Density-matrix bounds for FNP⁺ as the N–F bond stretches, (8e, 8o)

The model geometry is linear, with these bond lengths in Å: N–F 1.25; P–N 1.48. From there N–F is set to r = 1.1, 1.25, 1.5, 1.8, 2.1, 2.5 and 3.1 Å, the pieces moving rigidly. At each point H is the Coulomb Hamiltonian of 8 electrons in the 8 natural orbitals of a ¹A₁ CASSCF/cc-pVDZ solution, with 11 inner orbitals (7 a₁, 2 b₁, 2 b₂) kept full. This finite model is defined by its integrals in double precision, and its lower bounds say nothing about the continuum.

Orbitals at 1.25 Å (C2v labels; main atomic weights):
1 (a₁): σ(P–N); N 2s 53%, P 3p 31%
2 (a₁): σ(N–F); F 2p 59%, N 2p 32%
3 (b₁), 4 (b₂): π(P–N); N 2p 63%, P 3p 34%
5 (b₁), 6 (b₂): π*(P–N); P 3p 57%, N 2p 32%
7 (a₁): σ*(N–F); F 2p 32%, N 2s 29%, N 2p 19%
8 (a₁): σ*(P–N); P 3p 41%, N 2p 26%, non-valence 11%

E(r) is H's lowest singlet eigenvalue, in millihartree (mEh) from −494.186 hartree. The correlation energy will mean its depth below the restricted Hartree–Fock solution of H that is reached from Φ, the closed-shell determinant of these orbitals with most weight in that state. How do the lower bounds hold up along this path, and do MP2 or coupled cluster fall below them?

Energy bounds are rounded outwards (lower ones down, upper ones up), and MP2, CCSD and CCSD(T) energies towards E. The bounds' gaps, and the percentages that follow, come from the printed numbers.

⟨H⟩ is linear in the one- and two-electron density matrices (the moments), so its minimum under conditions that every state obeys is a lower bound, here certified in interval arithmetic. The minimizing moments are called the optimum. With annihilators a, occupations n = a†a and their total N, ⟨B†B⟩ ≥ 0 for any linear combination B of monomials aa (D), a†a† (Q) or a†a (G). For aaa (T1) or a†aa (T2), the three-electron terms cancel in ⟨B†B + BB†⟩ ≥ 0. The moments are spin-invariant, and obey the sum rules ⟨X(N − 8)⟩ = ⟨XS_z⟩ = 0 for X = 1 or a†a.

Full CI gives the trial state Ψ (¹A₁), which is numerically exact, so the gaps below are the lower bounds' own slack.
r | natural occupations | weight of Φ | correlation energy | E ≤
1.1 Å | 1.99 1.98 1.93 1.93 0.07 0.07 0.02 0.01 | 0.92 | 150 | −113.598
1.25 Å | 1.98 1.97 1.93 1.93 0.07 0.07 0.04 0.02 | 0.91 | 164 | −164.717
1.5 Å | 1.98 1.93 1.93 1.91 0.10 0.07 0.07 0.02 | 0.88 | 193 | −150.504
1.8 Å | 1.98 1.92 1.92 1.76 0.24 0.08 0.08 0.02 | 0.80 | 234 | −107.013
2.1 Å | 1.98 1.92 1.92 1.54 0.46 0.08 0.08 0.02 | 0.70 | 283 | −77.86
2.5 Å | 1.98 1.91 1.91 1.27 0.73 0.09 0.09 0.02 | 0.57 | 348 | −62.89
3.1 Å | 1.98 1.91 1.91 1.08 0.92 0.09 0.09 0.02 | 0.48 | 408 | −59.345

Lower bounds, with each gap as a share of the correlation energy:
r | DQ | DQG | DQG+T1 | DQG+T1+T2
1.1 Å | −882 (512%) | −129.53 (11%) | −119.43 (3.9%) | −114.606 (0.67%)
1.25 Å | −1088 (563%) | −183.04 (11%) | −171.36 (4.1%) | −165.852 (0.69%)
1.5 Å | −1254 (572%) | −171.9 (11%) | −158.88 (4.3%) | −151.965 (0.76%)
1.8 Å | −1400 (553%) | −132.6 (11%) | −117.28 (4.4%) | −108.837 (0.78%)
2.1 Å | −1450 (485%) | −107.1 (10%) | −89.50 (4.1%) | −79.87 (0.71%)
2.5 Å | −1478 (407%) | −94.0 (8.9%) | −75.61 (3.7%) | −64.92 (0.58%)
3.1 Å | −1498 (353%) | −90.5 (7.6%) | −72.22 (3.2%) | −61.325 (0.49%)
mean seconds | 0.09 | 0.2 | 0.4 | 2.1

Next is the DQG optimum, uncertified. An eigenvalue is the least value of a condition's mean square over B with coefficients of norm 1 (– if above −10⁻⁵). At 2.5 Å and 3.1 Å another singlet is so close that the optimum may resemble a mixture of states.
r | DQG gap | largest difference from Ψ's occupations | T1 eigenvalue | T2 eigenvalue | gap closed by T1
1.1 Å | 15.932 | 0.0091 | −0.0077 | −0.0096 | 63%
1.25 Å | 18.323 | 0.011 | −0.0089 | −0.012 | 64%
1.5 Å | 21.396 | 0.015 | −0.011 | −0.016 | 61%
1.8 Å | 25.587 | 0.037 | −0.017 | −0.020 | 60%
2.1 Å | 29.24 | 0.082 | −0.023 | −0.026 | 60%
2.5 Å | 31.11 | 0.10 | −0.027 | −0.027 | 59%
3.1 Å | 31.155 | 0.099 | −0.027 | −0.027 | 59%

At 1.25 Å, Ψ has the leading weights |22220000⟩ 0.908, |22111100⟩ 0.019, |22022000⟩ 0.016 (digits are occupations of that point's natural orbitals, in order). The DQG optimum violates T1, for example on orbitals 1 [σ(P–N)], 2 [σ(N–F)], 7 [σ*(N–F)] and 8 [σ*(P–N)]. Take B₁ = a₈↑a₇↑a₁↑ and B₂ = a₈↑a₇↑a₂↑ (braces are anticommutators).
rounded mean of | Ψ | DQG
{B₁†, B₁} = n₁↑n₇↑n₈↑ + (1−n₁↑)(1−n₇↑)(1−n₈↑) = 1 − n₁↑ − n₇↑ − n₈↑ + n₁↑n₇↑ + n₁↑n₈↑ + n₇↑n₈↑ | 0.0023 | 0.0019
{B₂†, B₂} = n₂↑n₇↑n₈↑ + (1−n₂↑)(1−n₇↑)(1−n₈↑) | 0.0007 | −0.0002
{B₁†, B₂} = [n₇↑n₈↑ − (1−n₇↑)(1−n₈↑)]a†₁↑a₂↑ = −(1 − n₇↑ − n₈↑)a†₁↑a₂↑ | −0.0007 | −0.0034
The last column's −0.0002 for B₂ is already impossible, and the cross term makes it worse. For B = B₁ + B₂, ⟨B†B + BB†⟩ = 0.0019 − 0.0002 − 2×0.0034 = −0.0051, against 0.0016 in Ψ. Alone, this 2×2 block gives E ≥ −182.54, closing 2.7% of the gap.

That optimum also violates T2, for example on orbitals 1 [σ(P–N)], 2 [σ(N–F)] and 8 [σ*(P–N)]. Take B₁ = a†₂↓a₈↑a₁↑ and B₂ = a†₂↓a₈↑a₂↑.
rounded mean of | Ψ | DQG
{B₁†, B₁} = n₁↑(1−n₂↓)n₈↑ + (1−n₁↑)n₂↓(1−n₈↑) = n₂↓ − n₁↑n₂↓ + n₁↑n₈↑ − n₂↓n₈↑ | 0.0068 | 0.0040
{B₂†, B₂} = n₂↑(1−n₂↓)n₈↑ + (1−n₂↑)n₂↓(1−n₈↑) | 0.0016 | 0.0003
{B₁†, B₂} = [(1−n₂↓)n₈↑ − n₂↓(1−n₈↑)]a†₁↑a₂↑ = −(n₂↓ − n₈↑)a†₁↑a₂↑ | −0.0024 | −0.0041
In the last column the cross term's size exceeds the Cauchy–Schwarz limit √(0.0040×0.0003) = 0.0011. For B = B₁ + B₂, ⟨B†B + BB†⟩ = 0.0040 + 0.0003 − 2×0.0041 = −0.0039, against 0.0036 in Ψ. Alone, this 2×2 block gives E ≥ −182.74, closing 1.6% of the gap.

At 2.5 Å, Ψ has the leading weights |22220000⟩ 0.571, |22202000⟩ 0.322, |21120110⟩ 0.013. The DQG optimum violates T1, for example on orbitals 2 [π(P–N)] and 6 [π*(P–N)]. For B = a₆↑a₂↓a₂↑, {B†, B} = n₂↑n₂↓n₆↑ + (1−n₂↑)(1−n₂↓)(1−n₆↑) = 1 − n₂↑ − n₂↓ − n₆↑ + n₂↑n₂↓ + n₂↑n₆↑ + n₂↓n₆↑ has the mean 0.002 in Ψ, but −0.014 in that optimum. Alone, this inequality gives E ≥ −93.6, closing 1.3% of the gap.

At 3.1 Å, where the DQG gap is largest in mEh, Ψ has the leading weights |22220000⟩ 0.482, |22202000⟩ 0.410, |21120110⟩ 0.012. The DQG optimum violates T1, for example on orbitals 2 [π(P–N)] and 6 [π*(P–N)]. For B = a₆↑a₂↓a₂↑, {B†, B} = n₂↑n₂↓n₆↑ + (1−n₂↑)(1−n₂↓)(1−n₆↑) = 1 − n₂↑ − n₂↓ − n₆↑ + n₂↑n₂↓ + n₂↑n₆↑ + n₂↓n₆↑ has the mean 0.002 in Ψ, but −0.014 in that optimum. Alone, this inequality gives E ≥ −89.9, closing 1.9% of the gap.

That optimum also violates T2, for example on orbitals 3 [π(P–N)] and 6, 7 [π*(P–N)]. For B = a†₆↓a₇↑a₃↑, {B†, B} = n₃↑(1−n₆↓)n₇↑ + (1−n₃↑)n₆↓(1−n₇↑) = n₆↓ − n₃↑n₆↓ + n₃↑n₇↑ − n₆↓n₇↑ has the mean 0.006 in Ψ, but −0.009 in that optimum. Alone, this inequality gives E ≥ −90.0, closing 1.6% of the gap.

MP2, CCSD (iterated from the CISD amplitudes) and CCSD(T) are floating-point values for the same H, on the restricted Hartree–Fock solution that Φ relaxes to. A value below a lower bound is marked with the first rung that shows it. Unmarked values lie above E.
r | HOMO–LUMO gap (hartree) | MP2 | CCSD | CCSD(T)
1.1 Å | 0.73 | −108.8 | −111.60 | −111.85
1.25 Å | 0.74 | −158.2 | −162.4 | −162.87
1.5 Å | 0.70 | −137.3 | −147.3 | −148.5
1.8 Å | 0.50 | −79.0 | −102.0 | −104.9
2.1 Å | 0.39 | −31.1 | −70.5 | −77.44
2.5 Å | 0.30 | −3.2 | −52.8 | −70.4 < DQG+T1+T2
3.1 Å | 0.20 | −27.2 | −47.4 | −87.1 < DQG+T1
CCSD(T) is below this H's exact energy at 2.5 Å and 3.1 Å, at 3.1 Å by at least −61.325 − (−87.1) = 25.775 mEh (6.3% of the correlation energy).

One point's lower bound and another's upper bound enclose E(3.1 Å) − E(1.25 Å), which the trial energies put at 105.372.
conditions | at least | at most | width over that
DQG | −90.5 − (−164.717) = 74.217 | −59.345 − (−183.04) = 123.695 | 47%
DQG+T1 | −72.22 − (−164.717) = 92.497 | −59.345 − (−171.36) = 112.015 | 19%
DQG+T1+T2 | −61.325 − (−164.717) = 103.392 | −59.345 − (−165.852) = 106.507 | 3.0%
DQG+T1 proves that 1.25 Å is the lowest of these points in this orbital space, whereas DQG cannot rule out 1.5 Å.